Temple and Schur bounds for Fe₄ as a sulfide-bridged chain

All 4 sites are Fe³⁺ (s = 5/2). H = Σ J Sᵢ·Sⱼ over 3 bonds (model values, cm⁻¹):
J = 300 on 2–3
J = 170 on 1–2
J = 150 on 3–4
Bound E(S), the lowest energy of total spin S, and find the ground state's spin.

Bounds are rounded outwards (lower ones down, upper ones up), and the squared elements w and the terms of Schur's sum are rounded up. Errors and differences come from the printed numbers.

With S(…) summing spins, H is H₀ = 170 S(1,3)·S₂ plus V = 130 S₂·S₃ + 150 S₃·S₄. If S(1,3) and S(1,2,3) have spins a and b, H₀ has Kambe's levels ε = −85 a(a+1) + 85 b(b+1) − 743.75. Piece by piece,
  130 S₃·S(2,4) ≥ −130×(5/2)×(5 + 1) = −1950
  20 S₃·S₄ ≥ −20×(5/2)×(5/2 + 1) = −175
Pairs in several pieces get their full J: 130 + 20 = 150 on 3–4. So V ≥ −1950 − 175 = −2125.

By Weyl, a sector's nth level is at least its nth ε − 2125; ρ is this bound for n = 2. Its first Kambe state has ⟨H⟩ = η ≥ E, where each bond of V adds J × projection factors × the dot product of the groups it joins. V's squared elements w to other states follow from 6j symbols, and only nonzero ones are listed. Temple gives E ≥ η − Σw/(ρ − η) if η < ρ. The Schur complement gives E ≥ L if L < ρ and Σ w/(ε − 2125 − L) ≤ η − L.

S = 0, 6 multiplets: (a, b) = (5, 5/2) at ε = −2550, (4, 5/2) at −1700, (3, 5/2) at −1020, (2, 5/2) at −510, …
  η = −2550 + 130×(1/2)×(−15) + 150×(6/7)×(−35/4) = −4650, and ρ = −3825.
  To (4, 5/2) at −1700: w = (130 − 150)²×275/144 < 763.9
  Temple: E ≥ −4650 − 763.9/825 ≥ −4650.926.
  Schur: L = −4650.925 works, as 763.9/825.925 ≤ 0.925 ≤ 0.925.

S = 1, 15 multiplets: (a, b) = (5, 5/2) at ε = −2550, (4, 3/2) at −2125, (5, 7/2) at −1955, (4, 5/2) at −1700, …
  η = −2550 + 130×(1/2)×(−15) + 150×(6/7)×(−31/4) = −31650/7, between −4521.428572 and −4521.428571, and ρ = −4250.
  To (4, 3/2) at −2125: w = 150²×77/54 < 32083.4
  To (5, 7/2) at −1955: w = 150²×75/98 < 17219.4
  To (4, 5/2) at −1700: w = (35×130 − 31×150)²×11/7056 < 15.5896
  To (4, 7/2) at −1105: w = 150²×25/2646 < 212.586
  Temple: E ≥ −4521.428572 − 49530.9756/271.428571 ≥ −4703.912, worse than Weyl's −4675.
  Schur: L = −4635.754 works, as 32083.4/385.754 + 17219.4/555.754 + 15.5896/810.754 + 212.586/1405.754 ≤ 83.170622 + 30.983853 + 0.019229 + 0.151226 = 114.32493 ≤ 114.325428.

S = 2, 21 multiplets: (a, b) = (5, 5/2) at ε = −2550, (4, 3/2) at −2125, (5, 7/2) at −1955, (3, 1/2) at −1700, …
  η = −2550 + 130×(1/2)×(−15) + 150×(6/7)×(−23/4) = −29850/7, between −4264.285715 and −4264.285714, and ρ = −4250.
  To (4, 3/2) at −2125: w = 150²×11/3 = 82500
  To (5, 7/2) at −1955: w = 150²×405/196 < 46492.4
  To (4, 5/2) at −1700: w = (35×130 − 23×150)²×11/7056 < 1886.34
  To (4, 7/2) at −1105: w = 150²×5/196 < 573.98
  Temple: E ≥ −4264.285715 − 131452.72/14.285714 ≥ −13465.977, worse than Weyl's −4675.
  Schur: L = −4595.836 works, as 82500/345.836 + 46492.4/515.836 + 1886.34/770.836 + 573.98/1365.836 ≤ 238.552378 + 90.130197 + 2.447136 + 0.420241 = 331.549952 ≤ 331.550285.

S = 3, 24 multiplets: (a, b) = (5, 5/2) at ε = −2550, (4, 3/2) at −2125, (5, 7/2) at −1955, (3, 1/2) at −1700, …
  η = −2550 + 130×(1/2)×(−15) + 150×(6/7)×(−11/4) = −27150/7, between −3878.5715 and −3878.5714, and ρ = −4250.
  To (4, 3/2) at −2125: w = 150²×11/2 = 123750
  To (5, 7/2) at −1955: w = 150²×675/196 < 77488
  To (4, 5/2) at −1700: w = (35×130 − 11×150)²×11/7056 < 13111
  To (4, 7/2) at −1105: w = 150²×25/588 < 956.7
  Temple fails, as η ≥ ρ.
  Schur: L = −4524.076 works, as 123750/274.076 + 77488/444.076 + 13111/699.076 + 956.7/1294.076 ≤ 451.5171 + 174.4927 + 18.7548 + 0.7393 = 645.5039 ≤ 645.5045.

Diagonalization certifies −4650.49297 ≤ E(0) ≤ −4650.49296. Errors from that upper end, relative to η − E ≈ −4650 + 4650.49296 = 0.49296, with Schur and Ritz keeping the lowest Kambe states exactly:
  Weyl: ≥ −4675 (4971%)
  Temple: ≥ −4650.926 (88%)
  1 state: ≥ −4650.925 (88%), ≤ −4650 (100%)
  2 states: ≥ −4650.49322 (0.053%), ≤ −4650.49267 (0.059%)
Second-order perturbation theory, −4650 − 763.9/850 ≈ −4650.899, is too low by 82% of η − E.

For other spins Weyl gives E(4) ≥ −4675 from (5, 5/2), E(5) ≥ −4675 from (5, 5/2), E(6) ≥ −4080 from (5, 7/2), and no less for the rest. Schur improves that to E(4) ≥ −4415.267 and E(5) ≥ −4150.559. So S = 0 is lowest, by between −4635.754 + 4650.49296 = 14.73896 and −4521.428571 + 4650.49297 = 129.064399 cm⁻¹.